Eight spin-½ electrons on Haldane's sphere at 2l = 7 with V₁ repulsion, total spin 0

N = 8 spin-½ electrons share the 8 orbitals of one Landau level on a sphere, a finite shell with l = 7/2. That is the value 2l = N − 1 of the ferromagnetic ν = 1 state. With n_m the number of pairs of angular momentum 2l − m (spin triplets for odd m, singlets otherwise), and Haldane's pseudopotentials V_m as coefficients,
H = n₁.
Bound the lowest energy E with total spin S = 0.

After allowing for any numerical error, bounds are rounded outwards (lower ones down, upper ones up), and the certificate's constant down. Gaps come from the printed numbers.

The 8 numbers n_m ≥ 0 sum to 28, of which S(S + 1)/2 + 3N(N − 2)/8 = 18 are triplets. Spread evenly over the pair states they give 8.36, the mean energy of all 1,764 states with S = S_z = 0. The best S = 0 vector in 390 occupation states (40 ms) gives E ≤ 3.89. Gaps to the upper bound are given as shares of the 4.47 gained below that mean.

Minimizing ⟨H⟩ over mean n_m, under conditions that every state obeys, bounds E from below. The rank-k density multipole has the square G_k = 8 + 2 Σ R_k(m) n_m ≥ 0, where the 6j symbol in R_k(m) = 8(−1)^m{7/2 7/2 7−m; 7/2 7/2 k} makes it a polynomial in x = (7 − m)(8 − m)/31.5 − 1: R₁ = x, R₂ = (63 x² + 2 x − 21)/40. The spin density gives G′_k = 24 + 2 (Σ_triplet − 3 Σ_singlet) R_k n_m ≥ 0.
The G_k with k ≤ 6 leave the bound at the trivial 0.
Each row gives the bound, and the multipole that its minimum violates most (relative to its constant term), both from unrounded n_m.
conditions | E ≥ | gap | worst multipole | time
G_k, k ≤ 6 | 0.00 | 87% | G′₁ = −24 | 1 ms
all G_k, G′_k | 2.12 | 40% | all ≥ 0 | 2 ms

A rounded certificate for the full linear program subtracts
0.443 G₁ + 0.083 G₂ + 0.203 G₅ + 0.068 G₆ + 0.149 G′₁ + 0.792 (triplets − 18)
from H, leaving the constant 4.3040 and pair energies ≥ −0.0784. So E ≥ −28·0.0784 + 4.3040 ≥ 2.10. The best trial state's excess of 1.79 over that sits, by unrounded values, in G′₁ (39%), G₅ (30%), G₂ (15%), G₁ (10%) and G₆ (5%), with the other 1% in smaller terms. The unrounded certificate, which isn't printed, proves the stronger 2.12.

For cubic O, O†O + OO† has no three-body part, so it constrains the n_m too. Its positivity for O = a†a†a† (T1: 16 blocks up to 3×3, 30 ms) gives 3.35 (gap 12%). Adding O = a†a†a (T2: 21 blocks up to 8×8, 80 ms) gives 3.64 (gap 5.6%). In all, 3.64 ≤ E ≤ 3.89, with the lower bound from the run with T2, whose own certificate isn't printed.

The mean n_m at each optimum, and the structure factor from all the unrounded n_m (uncertified):
m | x | spread evenly | linear program | + T1, T2 | best trial
0 | 0.78 | 4.17 | 4.41 | 4.29 | 4.41
1 | 0.33 | 8.36 | 2.12 | 3.64 | 3.89
2 | −0.05 | 3.06 | 3.63 | 3.01 | 2.81
3 | −0.37 | 5.79 | 13.83 | 11.23 | 10.93
4 | −0.62 | 1.94 | 1.82 | 2.40 | 2.40
5 | −0.81 | 3.21 | 2.05 | 3.10 | 3.16
6 | −0.94 | 0.83 | 0.14 | 0.30 | 0.37
7 | −1.00 | 0.64 | 0 | 0.03 | 0.03
G_k/8 for k = 1, …, 7, linear program: 0, 0, 2.60, 1.33, 0, 0, 0.65.
+ T1, T2: 0.00, 0.33, 2.13, 0.93, 0.31, 0.17, 0.63.
Best trial: 0.05, 0.39, 2.06, 0.89, 0.33, 0.18, 0.64.

The same conditions, spin by spin:
S | E ≥ | E ≤
0 | 3.64 | 3.89
1 | 4.48 | 5.02
2 | 6.37 | 7.91
3 | 9.21 | 10.54
4 | 13.00 | 13.01
So the ground state has S = 0. A Zeeman term −B S_z forces S = 4 when B > 3.80, and can't when 0 ≤ B < 2.66.